Density-matrix conditions for an 11-site piece of the triangular lattice in the attractive Hubbard model

The sites, with one orbital each, lie on a triangular grid:

 1   2   3       4
   5       6   7   8
         9
          10  11

The 12 nearest-neighbour bonds are 1–2–3, 6–7–8, 9–10–11, 1–5, 2–5, 3–6, 4–7, 4–8 and 6–9. The Hamiltonian is H = −t Σ hᵢⱼ + U Σ nᵢ↑nᵢ↓, where hᵢⱼ = Σσ (c†ᵢσ cⱼσ + h.c.) hops along a bond. Here t = −1 and U = −6, so energies are in units of |t|.

We bound E₀, the lowest energy of this finite lattice model with 11 electrons and any spin, by minimizing ⟨H⟩ under conditions that every two-electron density matrix obeys. The dual solutions are verified in interval arithmetic.

Bounds are rounded outwards (lower ones down, upper ones up, after a tiny safety margin that can shift even round values). Gaps, gains and their percentages come from the printed numbers.

The one-electron levels are −2.090, −1.449, −1.244, −1 (twice), −0.465, 0.141, 1, 1.602, 2.126 and 2.379, so 11 free electrons leave an open shell, with one in the orbital at −0.465. The best determinant found gives E₀ ≤ −34.642 and a Lanczos vector of spin 1/2 over 213,444 determinants gives E₀ ≤ −36.559, a correlation energy of 1.917.

Averaged over spin rotations and the four permutations of the sites that preserve H, the one- and two-electron density matrices have 2023 distinct entries, which fix ⟨H⟩ and are tied by ⟨Σnᵢ⟩ = 11 and ⟨c†c(Σnᵢ − 11)⟩ = 0. Condition D asks for ⟨A†A⟩ ≥ 0 for every combination A of products cc, which gives blocks of 66 singlet and 55 triplet pairs. Alone, it lets all 55 electron pairs take the ground state of two electrons with the one-body terms divided by 10. That energy is at least −6.0164 for a singlet and −0.3540 for a triplet, so E₀ ≥ 55×(−6.0164) = −330.9020. This puts 3.57 electrons in one orbital.

Q does the same for c†c†, and G for c†c less a constant, with 121 charge and 121 spin operators. T1 and T2 ask for ⟨A†A + AA†⟩ ≥ 0 with A made of ccc or of c†cc, in which three-electron terms cancel. Here their terms lie on at most two sites or on one of the 12 connected triples. Symmetry splits the blocks further.

conditions | largest block | seconds | E₀ ≥ | gap/correlation energy
DQ | 47 | 2.2 | −330.001 | 15307%
DG | 83 | 5.7 | −38.559 | 104%
DQG | 83 | 6.3 | −38.509 | 102%
DQG + T1 | 92 | 6.6 | −38.421 | 97%
DQG + T2 terms within a bond | 83 | 6.5 | −38.448 | 99%
DQG + T2 terms on any two sites | 231 | 9.4 | −38.183 | 85%
DQG + T1 + T2 | 285 | 16 | −38.112 | 81%
DQG at Sᶻ = ½, without the spin average | 165 | 88 | −37.379 | 43%

The optima found violate the missing conditions by these lowest eigenvalues, for A with a unit vector of coefficients over distinct products of spin orbitals.

optimum | Q (singlet, triplet) | G (charge, spin) | T1 (spin ½, 3/2) | T2 (spin ½, 3/2)
D | −2.3, −2.3 | −15, −16 | −2.9, −2.8 | −16, −16
DQ | imposed | −0.12, −4.5 | −0.50, −0.50 | −4.5, −4.5
DG | −0.12, −0.022 | imposed | −0.093, −0.039 | −0.11, −0.052
DQG | imposed | imposed | −0.066, −0.046 | −0.069, −0.034
DQG + T1 | imposed | imposed | imposed | −0.066, −0.038

A most violated T2 operator at the DQG optimum has 3%, 79% and 18% of its weight on one, two and three sites. Of the 0.397 that T1 and T2 gain together, T1 alone brings 22% and T2 within bonds 15%. Taking one block out of DQG lowers its unrounded bound by 291.491 for G's spin block, 0.225 for D's singlets, 0.082 for G's charge block, 0.045 for Q's singlets and 0.004 for D's triplets, and by under 0.001 for Q's triplets. Some of the uncertified optimal moments compare with the symmetry-averaged trial state's as follows.

moment | DQ | DQG | all five | trial state
⟨n₁⟩ | 1.000 | 1.172 | 1.167 | 1.207
⟨n₂⟩ | 1.000 | 1.171 | 1.235 | 1.241
⟨n₃⟩ | 1.000 | 0.657 | 0.597 | 0.583
⟨n₄⟩ | 1.000 | 1.191 | 1.204 | 1.257
⟨n₆⟩ | 1.000 | 0.958 | 0.973 | 0.905
⟨n₁↑n₁↓⟩ | 5.000 | 0.526 | 0.518 | 0.523
⟨n₂↑n₂↓⟩ | 5.000 | 0.514 | 0.536 | 0.509
⟨n₃↑n₃↓⟩ | 5.000 | 0.275 | 0.243 | 0.187
⟨n₄↑n₄↓⟩ | 5.000 | 0.539 | 0.539 | 0.533
⟨n₆↑n₆↓⟩ | 5.000 | 0.409 | 0.413 | 0.292
⟨h₁₂⟩ | 0.000 | −0.727 | −0.745 | −0.754
⟨h₁₅⟩ | 0.000 | −0.933 | −0.943 | −1.019
⟨h₂₃⟩ | 0.000 | −0.809 | −0.761 | −0.858
⟨h₃₆⟩ | 0.000 | −0.692 | −0.685 | −0.789
⟨h₄₇⟩ | 0.000 | −0.726 | −0.758 | −0.801
⟨S₁·S₂⟩ | 0.000 | −0.034 | −0.039 | −0.037
⟨S₁·S₅⟩ | 0.000 | −0.047 | −0.051 | −0.056
⟨S₂·S₃⟩ | 0.000 | −0.033 | −0.037 | −0.038
⟨S₃·S₆⟩ | 0.000 | −0.028 | −0.033 | −0.027
natural occupation 5 | 1.000 | 1.572 | 1.547 | 1.632
natural occupation 6 | 1.000 | 1.073 | 1.122 | 1.055
natural occupation 7 | 1.000 | 0.480 | 0.462 | 0.375

As U varies, the first three rungs give these lower bounds.

U | best determinant | trial spin | E₀ ≤ | DQ | DG | DQG | last gap/correlation energy
−4 | −26.323 | 1/2 | −28.055 | −220.001 | −29.203 | −29.142 | 63%
1 | −11.209 | 1/2 | −11.379 | −12.012 | −11.461 | −11.439 | 35%
2 | −8.462 | 1/2 | −9.170 | −10.781 | −9.456 | −9.388 | 31%
4 | −4.824 | 1/2 | −6.150 | −9.272 | −6.831 | −6.717 | 43%
8 | −2.482 | 1/2 | −3.466 | −7.565 | −4.274 | −4.133 | 68%
16 | −1.247 | 1/2 | −1.797 | −5.764 | −2.344 | −2.275 | 87%